Young-diagram inequalities for the SU(5) twisted AB₂ chain

For each n ∈ ℤ, the sites aₙ, bₙ and cₙ have five states (colours), P swaps two sites, and

H = Σₙ [4 [P(aₙ, bₙ) + P(cₙ, aₙ₊₁)] + 3 [P(aₙ, cₙ) + P(bₙ, aₙ₊₁)]].

Bound the ground-state energy per cell, e, in exact rationals.

Bounds are rounded outwards (lower ones down, upper ones up). The gap and percentages come from the printed bounds.

Averaged over n, let x = ⟨P(aₙ, bₙ) + P(cₙ, aₙ₊₁)⟩/2 and y = ⟨P(aₙ, cₙ) + P(bₙ, aₙ₊₁)⟩/2, so that e = 8x + 6y. A block here is two groups of sites, with one coupling inside each and one between them. The sum P(A) of all swaps in a group equals Σ(column − row) over the boxes of its Young diagram, which has at most five rows and is written by row lengths. The swaps across are P(A; B) = P(A ∪ B) − P(A) − P(B), and α⊗β → γ gives the diagrams of A, B and A ∪ B. A block's lowest level, averaged over its images under the lattice's symmetries, is a linear inequality on the means, and a linear program combines these.

Single bonds give x ≥ −1 and y ≥ −1, so e ≥ −8 − 6 = −14. Such blocks of three, four, five or six gain nothing in x and y alone.

Bring in the uncoupled p = ⟨P(aₙ, aₙ₊₁)⟩, which must cancel in the end:
- 2P(a₁, a₂; b₁) − P(a₁, a₂) is least for [11]⊗[1] → [111], at 2(−3 + 1) − (−1) = −3, tied with [2]⊗[1] → [21], so 2x + 2y − p ≥ −3.
- P(a₁, b₁, c₁, b₂, c₂; a₂) is least for [2111]⊗[1] → [21111], at −9 + 5 = −4, so 2x + 2y + p ≥ −4.
Then e = 2x + (3/2)(2x + 2y − p) + (3/2)(2x + 2y + p) ≥ −2 − 9/2 − 6 = −25/2 = −12.5. An optimal point is x = −1, y = −3/4, p = −1/2.

All two-group blocks of up to six among seven consecutive sites (ordered a₁, b₁, c₁, a₂, …), with 12 unknowns, give e ≥ −195/16 = −12.1875 from 8 inequalities, a separate certificate that is not printed. The uncoupled p was picked with hindsight, by trying subsets of the means in this program's certificate.

From above, take products of antisymmetrized blocks. A swap is −1 inside one, and between blocks its mean is the chance of equal colours. Periods of 1, 2, 3 and 4 cells were searched.
- Single sites, repeated every cell: give colour 1 to a₁ and colour 2 to b₁, c₁. Then x = 0 and y = 0, so e ≤ 0.
- Pairs, repeated every two cells: antisymmetrize a₂b₂ in colours {1, 2} and c₂a₃ in colours {3, 4}; give colour 5 to b₁, c₁. Then x = (2×0 − 2×1)/4 = −1/2 and y = 0, so e ≤ −4.
- Up to five sites, repeated every three cells: antisymmetrize a₁b₁c₁a₂b₂ in a singlet and c₂a₃b₃c₃ in colours {1, 2, 3, 4}. Then x = (−5×1 + 1/5)/6 = −4/5 and y = (−3×1 + 3×1/5)/6 = −2/5, so e ≤ −44/5 = −8.8.

Numerically, weighted clusters of 7 sites certify e ≥ −11.547 (0.2 s for the best cluster tried), and a matrix-product state of bond dimension 32 certifies e ≤ −10.026 (31 s). The gap between the rational bounds −195/16 (from all two-group blocks) and −44/5 is 3.39, about 26% of the best upper bound's depth below the infinite-temperature energy of 2.8.

The matrix-product state has x = −0.834, y = −0.559 and p = −0.173 (uncertified).